Ten quantum particles joined as a tree with five leaves: bounds from springs

Ten distinguishable particles of mass 1 move in the three-dimensional continuum at zero total momentum. They are bonded along 1–2, 1–3, 2–5, 2–8, 3–4, 5–6, 5–7, 8–9, 8–10, and H = Σpᵢ²/2mᵢ + Σ_bonds v(r), with ħ = 1. Bound the ground-state energy E for v = √r and v = r³.

Bounds are rounded outwards (lower ones down, upper ones up), and the constants in their formulas in the safe direction. Percentages come from the printed numbers.

If the kinetic energy is at least Σap², with each p conjugate to its bond, then E is at least the sum of the lowest levels e(a) of ap² + v. The naive split divides each particle's 1/2m equally among its bonds. Any springs kr²/2 on the bonds give a split that wastes nothing: if their ground state has ⟨r²⟩ = (3/2)D on a bond, then a = kD²/2 and p = Σₗ⟨rₗ·r⟩pₗ/⟨r²⟩ (optimized Hall–Post). In the tables D, a and e are rounded down in turn, and sums count each bond of a row. For k = 1 the normal modes' z = ω² solve (z − 1)²(z² − 4z + 1)(z⁵ − 12z⁴ + 51z³ − 92z² + 64z − 10) = 0, and are 0.215, 0.268, 1, 1, 1.21, 2.37, 3.34, 3.73, 4.87, so Σω = ΣD ≈ 11.6.
bonds | naive a | D | a
1–2 | 1/4 + 1/6 = 5/12 | 1.235594 | 0.763346
1–3 | 1/4 + 1/4 = 1/2 | 1.287692 | 0.829075
2–5, 2–8 | 1/6 + 1/6 = 1/3 | 1.200482 | 0.720578
3–4 | 1/4 + 1/2 = 3/4 | 1.357268 | 0.921088
5–6, 5–7, 8–9, 8–10 | 1/6 + 1/2 = 2/3 | 1.325832 | 0.878915

For v = √r, scaling gives e(a) ≥ 1.83339 a^(1/5). The best springs obey k ∝ 1/D^(3/4), solved by iteration (0.1 s) and rounded.
bond | naive e | e at k = 1 | tuned k | D | a | e
1–2 | 1.538 | 1.73699 | 0.97 | 1.25525 | 0.76419 | 1.73738
1–3 | 1.596 | 1.76593 | 0.93 | 1.33527 | 0.82906 | 1.76592
2–5 (×2) | 1.471 | 1.71708 | 1 | 1.20670 | 0.72806 | 1.72063
3–4 | 1.730 | 1.80349 | 0.87 | 1.45254 | 0.91779 | 1.80220
5–6 (×4) | 1.690 | 1.78666 | 0.9 | 1.39463 | 0.87524 | 1.78517
Summing over bonds gives E ≥ 14.566 (naive), 15.88721 (k = 1) and 15.88744 (tuned k). Parabolas α + 0.161 kr²/2 that touch v lie above it, so envelope theory gives Σα + (3/2)Σω ≤ 10.095 + 16.736 × √0.161, and E ≤ 16.811. A Gaussian with variances sD has ⟨H⟩ ≤ 4.18396/s + 11.9311 s^(1/4), so E ≤ 15.959 at s = 1.31. Write it as exp(−ρ²/4s). Any function of this hyperradius ρ sees at most −0.619846∇² + 5.27077 √ρ in 27 dimensions, the operator that reproduces those terms, so E ≤ 15.949. On a tree, a product of two-body ground states has no cross terms, so E ≤ 9 e(1) ≤ 16.501, as e(1) ≤ 1.8334.
Thus 15.88744 ≤ E ≤ 15.949. Relative to the best upper bound, the three splits fall short by 8.7%, 0.39% and 0.39%, and the envelope misses by 5.4%. Tuning the springs closes under 1% of the gap left at k = 1.

For v = r³, scaling gives e(a) ≥ 3.45056 a^(3/5). The best springs obey k ∝ √D, solved by iteration (0.09 s) and rounded.
bond | naive e | e at k = 1 | tuned k | D | a | e
1–2 | 2.040 | 2.93442 | 0.96 | 1.260559 | 0.762724 | 2.93298
1–3 | 2.276 | 3.08351 | 0.98 | 1.301110 | 0.829514 | 3.08449
2–5 (×2) | 1.784 | 2.83464 | 0.95 | 1.229186 | 0.717676 | 2.82778
3–4 | 2.903 | 3.28450 | 1 | 1.358017 | 0.922105 | 3.28668
5–6 (×4) | 2.705 | 3.19343 | 0.99 | 1.333567 | 0.880308 | 3.19646
Summing over bonds gives E ≥ 21.607 (naive), 27.74543 (k = 1) and 27.74555 (tuned k). Parabolas α + 3.2 kr²/2 that touch v lie below it, so envelope theory gives Σα + (3/2)Σω ≥ −5.111 + 17.189 × √3.2, and E ≥ 25.637. A Gaussian with variances sD has ⟨H⟩ ≤ 4.2974/s + 85.327 s^(3/2), so E ≤ 27.839 at s = 0.257. Functions of its hyperradius see at most −0.63666∇² + 0.59193 ρ³ in 27 dimensions, so E ≤ 27.823. On a tree, a product of two-body ground states has no cross terms, so E ≤ 9 e(1) ≤ 31.056, as e(1) ≤ 3.45057.
Thus 27.74555 ≤ E ≤ 27.823. Relative to the best upper bound, the three splits fall short by 22%, 0.28% and 0.28%, and the envelope misses by 7.9%. Tuning the springs closes under 1% of the gap left at k = 1.